Is there a complete gap above band 1 of a tetragonal lattice with space group P4̄m2?

An atom in the infinite continuum has H = −∇² + V with

V = 0.4 cos z + 0.5 (cos x + cos y) + 0.3 (cos x sin z − cos y sin z).

The coordinates are the phases bᵢ·r of the cell's reciprocal basis, so ∇² = ∂x² + ∂y² + 0.75∂z², with energies in units of ħ²b₁²/2m. Reciprocal vectors G = (h, j, l) have integer entries, and |G|² = h² + j² + 0.75l². Bound Δ = min E₂(k) − max E₁(k), over the whole Brillouin zone of the primitive cell.

Bounds are rounded outwards (lower ones down, upper ones up), and squared distances are rounded up. Percentages and bounds on Δ come from the printed numbers, unless marked “before rounding” or “by slope”.

Term by term V ≥ −(0.4×1 + 0.5×2 + 0.3×2) = −2, and subdividing the cell proves V ≥ v = −1.41. Treated as separate oscillators (uncertified), the wells give Δ ≈ 0.78.

well at (in units of π) | per primitive cell | V | curvatures κ | quanta √(2κ) | lowest level
(1, 1, 1) | 1 | −1.40 | 0.300, 0.500, 0.500 | 0.775, 1.00, 1.00 | −0.01

Symmetry and time reversal leave 1/16 of the zone, a polyhedron with corners Γ = (0, 0, 0), Z = (0, 0, 1/2), X = (1/2, 0, 0), R = (1/2, 0, 1/2), M = (1/2, 1/2, 0) and A = (1/2, 1/2, 1/2), where |k|² ≤ 11/16. Plane waves up to a cutoff give upper bounds. On the rest H(k) ≥ d(G) = (|G| − |k|max)² − 1.41. If every d exceeds 0.5, subtracting Σ V|G⟩⟨G|V/(d − 0.5) over them (Schur) gives a lower matrix, whose levels below 0.5 are lower bounds at every k. Where a coarse search puts the edges, the two matrices give:

G² up to | waves | least d | E₁ at A | E₂ at Z
3 | 29 | (√4 − 0.829)² − 1.41 ≈ −0.04 | ≤ −0.057, no lower bound | ≤ 0.113, no lower bound
5.75 | 81 | (√6.75 − 0.829)² − 1.41 ≈ 1.7 | [−0.0977, −0.0945] | [0.1001, 0.1016]
9.75 | 147 | (√10 − 0.829)² − 1.41 ≈ 4.0 | [−0.09595, −0.09575] | [0.101114, 0.101125]

With 147 waves, the symmetry points and corners show that Δ ≤ 0.102 + 0.096 = 0.198:

k | levels for V = 0 | E₁ | E₂
Γ | 0, 3/4 (×2) | [−0.339, −0.338] | [0.429, 0.430]
Z | 3/16 (×2) | [−0.278, −0.277] | [0.101, 0.102]
X | 1/4 (×2) | [−0.250, −0.249] | [0.214, 0.215]
R | 7/16 (×4) | [−0.190, −0.189] | [0.199, 0.200]
M | 1/2 (×4) | [−0.157, −0.156] | [0.289, 0.291]
A | 11/16 (×8) | [−0.096, −0.095] | [0.294, 0.295]

In between, use that H(k) − |k|² is affine in k. Cut the domain into eight cells and freeze the lowest state of each centre. Its energy is at least E₁ and convex in k, so the corners prove E₁ ≤ 0.044:

corners (worst 6 cells) | top Ritz value there
(1/4, 1/4, 1/4), X, M, A | −0.175, −0.164, −0.080, 0.044
(1/4, 1/4, 1/4), (1/4, 1/4, 1/2), R, A | −0.176, −0.176, −0.122, 0.018
(1/4, 1/4, 1/4), (1/2, 1/4, 1/4), R, A | −0.166, −0.160, −0.128, 0.012
Γ, X, M, (1/4, 1/4, 1/4) | −0.257, −0.178, −0.001, −0.216
Γ, Z, R, (1/4, 1/4, 1/4) | −0.269, −0.221, −0.047, −0.215
Γ, X, R, (1/4, 1/4, 1/4) | −0.258, −0.180, −0.056, −0.215

For E₂, cut the domain afresh, and in each cell add to the lower matrix a large multiple of the projector on the centre's lowest state. That has rank one, so the least eigenvalue μ is still at most E₂. For any point c, μ − |k − c|² is concave in k, so its least value at the corners bounds the whole cell. With rounded entries this gives E₂ ≥ 0.057:

corners (worst 6 cells) | μ there | c | squared distance to c | least difference
Γ, X, R, A | 0.397, 0.184, 0.132, 0.166 | (0.46, 0.22, 0.32) | 0.337, 0.127, 0.075, 0.105 | 0.057
Γ, X, M, A | 0.420, 0.184, 0.194, 0.161 | (0.49, 0.26, 0.26) | 0.359, 0.119, 0.109, 0.101 | 0.060
(0, 0, 1/4), Z, (1/4, 0, 1/4), (1/4, 1/4, 1/4) | 0.216, 0.062, 0.247, 0.279 | Z | 0.047, 0, 0.110, 0.172 | 0.062
(1/4, 1/4, 1/4), Z, R, (1/4, 1/4, 1/2) | 0.246, 0.095, 0.173, 0.168 | (0.17, 0, 0.5) | 0.116, 0.029, 0.109, 0.069 | 0.064
(1/4, 0, 1/4), Z, (1/4, 0, 1/2), (1/4, 1/4, 1/4) | 0.237, 0.080, 0.117, 0.268 | (0.05, 0, 0.5) | 0.087, 0.003, 0.040, 0.150 | 0.077
(1/4, 0, 1/4), (1/4, 0, 1/2), R, (1/4, 1/4, 1/4) | 0.237, 0.117, 0.163, 0.265 | (0.28, 0, 0.5) | 0.048, 0.001, 0.049, 0.111 | 0.114

Conversely, E₁ ≥ −0.09595 at A and E₂ ≤ 0.101125 at Z, so Δ ≤ 0.197075. The slack is the distance to that, as a share of its size. Now bisect the worst cell repeatedly, each half keeping its parent's bound if that is better. Here the corner values and distances aren't rounded. For comparison, the last column uses only that √(E + 1.41) has slope at most 1 in k, with at least as many cells.

cells | max E₁ ≤ | min E₂ ≥ | Δ ≥ | slack | time | Δ ≥, by slope
3 + 3 | 0.122 | −0.003 | −0.125 | 163% | 0.2 s | −1.781
8 + 8 | 0.044 | 0.060 | 0.016 | 92% | 0.7 s | −1.258
40 + 40 | −0.0887 | 0.1005 | 0.1892 | 4.0% | 3.4 s | −0.573
200 + 40 | −0.09575 | 0.10053 | 0.19628 | 0.40% | 6.2 s | −0.155

So 0.19628 ≤ Δ ≤ 0.197075, and the gap is complete. Before rounding, the cutoff's uncertainty in the two levels behind the upper bound makes up 26% of this interval. Discarding the cells whose bounds rule them out puts the maximum within 0.19 of A and the minimum within 0.089 of Z, up to symmetry, so the gap is indirect. The oscillator estimate is about 4.0 times the gap.

The same proof at other depths gives:

V scaled by | max E₁ | min E₂ | Δ
0.25 | [0.506, 0.507] | [0.218, 0.219] | [−0.289, −0.287]
0.5 | [0.314, 0.316] | [0.211, 0.212] | [−0.105, −0.102]
0.75 | [0.113, 0.114] | [0.170, 0.171] | [0.056, 0.058]
1 | [−0.09595, −0.09575] | [0.10053, 0.101125] | [0.19628, 0.197075]

The gap opens between 0.5 and 0.75 times this depth.